TM gap above band 1 of a hexagonal photonic crystal of round rods, with plane group p3

Light in the plane of an infinite crystal obeys −∇²E = (2πν)² εE, for the field perpendicular to the plane, where ν is 1 over the vacuum wavelength. The cell is spanned by two unit vectors 120° apart. With centres in fractional coordinates, ε = 12 in discs of radius 0.08 centred at (0.45, 1/3), (2/3, 7/60) and (53/60, 0.55); ε = 12 in a disc of radius 0.04 centred at (1/3, 2/3); and ε = 1 elsewhere. Bound max ν₁(k) and min ν₂(k) over the Brillouin zone.

Bounds, including that on |k|, are rounded outwards (lower ones down, upper ones up). So are the percentages that bound gap/midgap, which come from the printed bounds on ν.

Wave vectors are listed in the reciprocal basis, so exp(2πi G·r) is periodic for integers G = (h, j), and |G|² = (4/3)[h² + hj + j²]. The discs fill f = 3×π×0.08²/(√3/2) ≈ 0.06965 and π×0.04²/(√3/2) ≈ 0.005804 of the cell. So ε has mean 1.830 and Fourier coefficients 11 × Σ f F S, where F = 2J₁(x)/x at x = 2π|G| × radius, and S is the mean of exp(−2πi G·r) over the centres. These are the first few, with each entry calculated from unrounded values:

G | G² | x | F | S | coefficient
(1, 0) | 4/3 | 0.58, 0.29 | 0.958, 0.990 | −0.236 + 0.409i, −0.5 − 0.866i | −0.205 + 0.245i
(1, 1) | 4 | 1.01, 0.50 | 0.879, 0.969 | −0.166 + 0.517i, 1 | −0.050 + 0.348i
(2, 0) | 16/3 | 1.16, 0.58 | 0.841, 0.958 | 0.138 + 0.239i, −0.5 + 0.866i | 0.058 + 0.207i
(1, 2) | 28/3 | 1.54, 0.77 | 0.733, 0.928 | 0.849 + 0.008i, −0.5 + 0.866i | 0.447 + 0.056i
(2, 1) | 28/3 | 1.54, 0.77 | 0.733, 0.928 | −0.418 − 0.739i, −0.5 − 0.866i | −0.264 − 0.466i
(3, 0) | 12 | 1.74, 0.87 | 0.666, 0.908 | −0.059, 1 | 0.028
(2, 2) | 16 | 2.01, 1.01 | 0.573, 0.879 | −0.386 + 0.519i, 1 | −0.113 + 0.228i

Write [g] for a function's matrix in the kept plane waves. Ritz's method, with [ε], gives upper bounds. By Cauchy–Schwarz, multiplication by a positive g is at least the operator that is [1/g]⁻¹ on those waves and 0 on the rest. Apply that to g = c − ε, with a constant c > 12. The omitted waves then decouple and see ε = c. So replacing [ε] by c − [1/g]⁻¹ gives lower bounds, so long as each omitted wave has |k + G|² ≥ cν².

For example, at k = (1/2, 0) keep the two waves with |k + G|² = 1/3, the next having 1. The better standing wave puts 0.0755 + 0.0291 of its square in the discs, so its Ritz value is ν² ≈ (1/3)/(0.1046×12 + 0.8954×1), and ν₁ ≤ 0.394. For ν = 0.259, c ≈ 14.91, and the replacement's larger eigenvalue is c − 1/(0.1046×0.34364 + 0.8954×0.071891) ≈ 4.941, at most |k|²/ν² ≈ 4.969. So ν₁ ≥ 0.259 there.

Symmetry and time reversal leave 1/6 of the zone, a triangle with corners Γ = (0, 0), K′ = (2/3, −1/3) and K = (1/3, 1/3). There |k| ≤ 0.667, so c = (least omitted |G| − 0.667)²/0.65², rounded down, serves up to ν = 0.65. Where a coarse search puts the edges:

waves | next G² | c | ν₁ at K′ | ν₂ at M = (1/2, 0) | time
13 | 16/3 | 6.38 | ≤ 0.417, no lower bound | ≤ 0.456, no lower bound | 3 ms
43 | 52/3 | 28.9 | [0.384, 0.406] | [0.423, 0.446] | 9 ms
121 | 48 | 92.7 | [0.4004, 0.4031] | [0.4401, 0.4428] | 44 ms
349 | 388/3 | 271 | [0.40233, 0.40290] | [0.44198, 0.44248] | 0.6 s

With 349 waves, the symmetry points and corners have:

k | vacuum ν² | ν₁ | ν₂
Γ | 0, 4/3 (×6) | [0.000, 0.001] | [0.607, 0.608]
M = (1/2, 0) | 1/3 (×2) | [0.371, 0.373] | [0.441, 0.443]
K′ | 4/9 (×3) | [0.402, 0.403] | [0.487, 0.488]

The quadratic form is convex in k. So on a triangle, the top Ritz value in the centre's lowest state is greatest at a corner, and bounds ν₁ from above. Five triangles give ν₁ ≤ 0.4507:

corners | its ν there
Γ, (1/3, −1/6), (1/6, 1/6) | 0.0166, 0.2438, 0.2438
(1/6, 1/6), (1/3, −1/6), (1/3, 1/12) | 0.2415, 0.2416, 0.3159
(1/6, 1/6), (1/3, 1/12), (1/4, 1/4) | 0.2443, 0.3131, 0.3517
(1/4, 1/4), (1/3, 1/12), K | 0.3500, 0.3212, 0.4378
(1/3, −1/6), K′, K | 0.2608, 0.4492, 0.4507

For ν₂, take the lower-bound form, replace it by its tangent in k at the centre, and add a large penalty, of rank one, on its own lowest state there. The least eigenvalue is then at most ν₂², and concave in k, so it's least at a corner. Five triangles give ν₂ ≥ 0.4060, as the worst cell keeps the better bound that the same test gave on a larger cell, from which it was cut:

corners | its ν there | bound kept from a larger cell
Γ, (1/3, −1/6), (1/6, 1/6) | 0.6006, 0.5362, 0.5362 | –
(1/6, 1/6), (1/3, −1/6), K | 0.5432, 0.5204, 0.4133 | –
(1/3, −1/6), (1/2, −1/4), (1/2, 0) | 0.5390, 0.4941, 0.3992 | 0.4060 on (1/3, −1/6), K′, (1/2, 0)
(1/3, −1/6), (1/2, 0), K | 0.5150, 0.4195, 0.4206 | –
(1/2, −1/4), K′, (1/2, 0) | 0.4887, 0.4659, 0.4121 | –

Now bisect the worst cell repeatedly, each half keeping its parent's bound if that is better.

triangles | max ν₁ ≤ | min ν₂ ≥ | gap/midgap ≥ | time
1 + 1 | 0.4680 | 0.3787 | not proved | 0.2 s
5 + 5 | 0.4507 | 0.4060 | not proved | 1.7 s
20 + 20 | 0.4067 | 0.4357 | 6.8% | 8.3 s
80 + 80 | 0.4029 | 0.4419 | 9.2% | 33 s

So 0.4029 < ν < 0.4419 has no TM mode. Conversely ν₁ ≥ 0.40233 at K′ and ν₂ ≤ 0.44248 at M = (1/2, 0), which encloses both edges and limits the ratio to 9.6%. Before rounding, the cutoff's uncertainty in those two levels makes up nearly all of the enclosures' combined width. The Ritz states of ν₁ at K and ν₂ at M = (1/2, 0) hold 73% and 54% of their electric energy where ε = 12.

TE modes fill this gap: band 1 runs from 0 at Γ to above 0.598 at K′.

With 151 waves and other sizes:

radius | max ν₁ | min ν₂
0.065, 0.025 | [0.449, 0.453] | [0.480, 0.485]
0.075, 0.035 | [0.415, 0.419] | [0.453, 0.457]
0.085, 0.045 | [0.385, 0.389] | [0.426, 0.430]
0.095, 0.055 | [0.359, 0.363] | [0.401, 0.404]

Raising ε anywhere lowers every frequency, so 0.419 < ν < 0.426 stays free of TM modes even if each radius errs independently by up to 0.005.